Ground state of a quantum tree with seven Dirichlet ends

The wires are AB, AD, BC, BE, EF, EG, FH, FI, IJ, IK, IL, KM, MN, AO, DO, DO, GO, GO, KO, MO of length 1. On each, the Hamiltonian is −d²/dx². At an end marked O, ψ = 0. At the vertices A to N, ψ is continuous and its outgoing slopes add up to zero. Bound the lowest level λ₁.

Bounds are rounded outwards (lower ones down, upper ones up), and the tabulated energies are rounded up. Gaps come from the printed bounds.

The total length is 20, and cutting BC, FH, IJ, IL or MN would isolate a part from O, so rearrangement onto an interval with one free end gives λ₁ ≥ π²/1600 ≥ 0.00616.

The torsion function w solves −w″ = 1. Its vertex values, named after the vertices, obey Σ(own − neighbour's)/ℓ = Σℓ/2, summed over a vertex's wires, of lengths ℓ:

6A − 2B − 2D = 3
−2A + 6B − 2C − 2E = 3
−2B + 2C = 1
−2A + 6D = 3
−2B + 6E − 2F − 2G = 3
−2E + 6F − 2H − 2I = 3
−2E + 6G = 3
−2F + 2H = 1
−F + 4I − J − K − L = 2
−2I + 2J = 1
−2I + 6K − 2M = 3
−2I + 2L = 1
−2K + 6M − 2N = 3
−2M + 2N = 1

So (A, B, C, D, E, F, G, H, I, J, K, L, M, N) = (369, 700, 771, 194, 747, 1008, 320, 1079, 985, 1056, 536, 1056, 410, 481)/142.

wire | ℓ | w, with x from the first end | maximum | ∫w | ∫w²
AB | 1 | 369/142 + 201x/71 − x²/2 | 4.930 at B | 3.847 | 15.26
AD | 1 | 369/142 − 52x/71 − x²/2 | 2.599 at A | 2.066 | 4.40
BC | 1 | 350/71 + x − x²/2 | 5.430 at C | 5.263 | 27.72
BE | 1 | 350/71 + 59x/71 − x²/2 | 5.275 at x = 59/71 | 5.178 | 26.83
EF | 1 | 747/142 + 166x/71 − x²/2 | 7.099 at F | 6.263 | 39.51
EG | 1 | 747/142 − 178x/71 − x²/2 | 5.261 at E | 3.840 | 15.50
FH | 1 | 504/71 + x − x²/2 | 7.5986 at H | 7.432 | 55.26
FI | 1 | 504/71 + 24x/71 − x²/2 | 7.156 at x = 24/71 | 7.101 | 50.43
IJ | 1 | 985/142 + x − x²/2 | 7.437 at J | 7.270 | 52.87
IK | 1 | 985/142 − 189x/71 − x²/2 | 6.937 at I | 5.439 | 30.42
IL | 1 | 985/142 + x − x²/2 | 7.437 at L | 7.270 | 52.87
KM | 1 | 268/71 − 55x/142 − x²/2 | 3.775 at K | 3.414 | 11.72
MN | 1 | 205/71 + x − x²/2 | 3.387 at N | 3.221 | 10.39
AO | 1 | 369/142 − 149x/71 − x²/2 | 2.599 at A | 1.383 | 2.48
DO | 1 | 97/71 − 123x/142 − x²/2 | 1.366 at D | 0.766 | 0.74
DO | 1 | 97/71 − 123x/142 − x²/2 | 1.366 at D | 0.766 | 0.74
GO | 1 | 160/71 − 249x/142 − x²/2 | 2.254 at G | 1.210 | 1.89
GO | 1 | 160/71 − 249x/142 − x²/2 | 2.254 at G | 1.210 | 1.89
KO | 1 | 268/71 − 465x/142 − x²/2 | 3.775 at K | 1.971 | 5.07
MO | 1 | 205/71 − 339x/142 − x²/2 | 2.887 at M | 1.527 | 3.03

For a positive function, the least value of −w″/w is a lower bound (Barta), so λ₁ ≥ 1/max w ≥ 0.1316. As a trial state, w gives λ₁ ≤ ∫w/∫w² ≈ 76.44/409.0, at most 0.1869.

A bound on λ₂ comes from the trace of the Green function. Between vertices it is the inverse R of the conductance matrix, and 568R has the lower triangle

A: 285
B: 192 512
C: 192 512 1080
D: 95 64 64 221
E: 99 264 264 33 429
F: 72 192 192 24 312 640
G: 33 88 88 11 143 104 237
H: 72 192 192 24 312 640 104 1208
I: 45 120 120 15 195 400 65 400 605
J: 45 120 120 15 195 400 65 400 605 1173
K: 18 48 48 6 78 160 26 160 242 242 324
L: 45 120 120 15 195 400 65 400 605 605 242 1173
M: 9 24 24 3 39 80 13 80 121 121 162 121 365
N: 9 24 24 3 39 80 13 80 121 121 162 121 365 933

Setting ψ = 0 at all vertices lowers no level, and reduces Σ1/λₙ by T = Σℓ(Rᵤᵤ + Rᵤᵥ + Rᵥᵥ)/3 = (989 + 601 + 2104 + 1205 + 1381 + 809 + 2488 + 1645 + 2383 + 1171 + 2383 + 851 + 1663 + 285 + 221 + 221 + 237 + 237 + 324 + 365)/1704 = 21563/1704. It leaves the lowest levels π² and π². So 1/λ₁ ≤ T + 1/π², or λ₁ ≥ 0.07839, and 1/λ₂ ≤ T + 2/π² − 1/0.1869, or λ₂ ≥ 0.133. That fails to clear 0.1869.

Grounding one more vertex (ψ = 0 there) gives a lowest level of at most λ₂. The new torsion function peaks at 267/38 for A, 201/32 for B, 41/6 for C, 7.450 for D, 111/22 for E, 33/10 for F, 6.819 for G, 4.921 for H, 4.054 for I, 5.063 for J, 5.735 for K, 5.063 for L, 6.966 for M and 7.308 for N. With F grounded it has A = 9/5, B = 14/5, C = 33/10, D = 11/10, E = 9/5, G = 11/10, H = 1/2, I = 5/2, J = 3, K = 2, L = 3, M = 2, N = 5/2 and peaks at C, so Barta gives λ₂ ≥ 0.303.

With more digits, the energy of w is 76.438/409.02 ≈ 0.18688, and its variance is 20/409.02 − 0.18688² ≈ 0.013973. Temple's bound is 0.18688 − 0.013973/(0.303 − 0.18688), so λ₁ ≥ 0.0665, no better than Barta's 0.1316. Each further step solves −v″ = w and replaces w by v. The table gives its energy and variance, and Temple's bound both with λ₂ ≥ 0.303 and with λ₂ ≥ 0.45, which an exact count of levels proves.

step | upper | variance | lower, with 0.303 | with 0.45 | smaller gap/upper | time so far
1 | 0.1869 | 0.013973 | 0.0665 | 0.1337 | 28% | <1 ms
2 | 0.17631 | 0.000327 | 0.1737 | 0.1751 | 0.69% | 4 ms
3 | 0.1756583 | 2.63×10⁻⁵ | 0.175451 | 0.175562 | 0.055% | 7 ms
4 | 0.1755922 | 3.0×10⁻⁶ | 0.175568 | 0.175581 | 0.0064% | 10 ms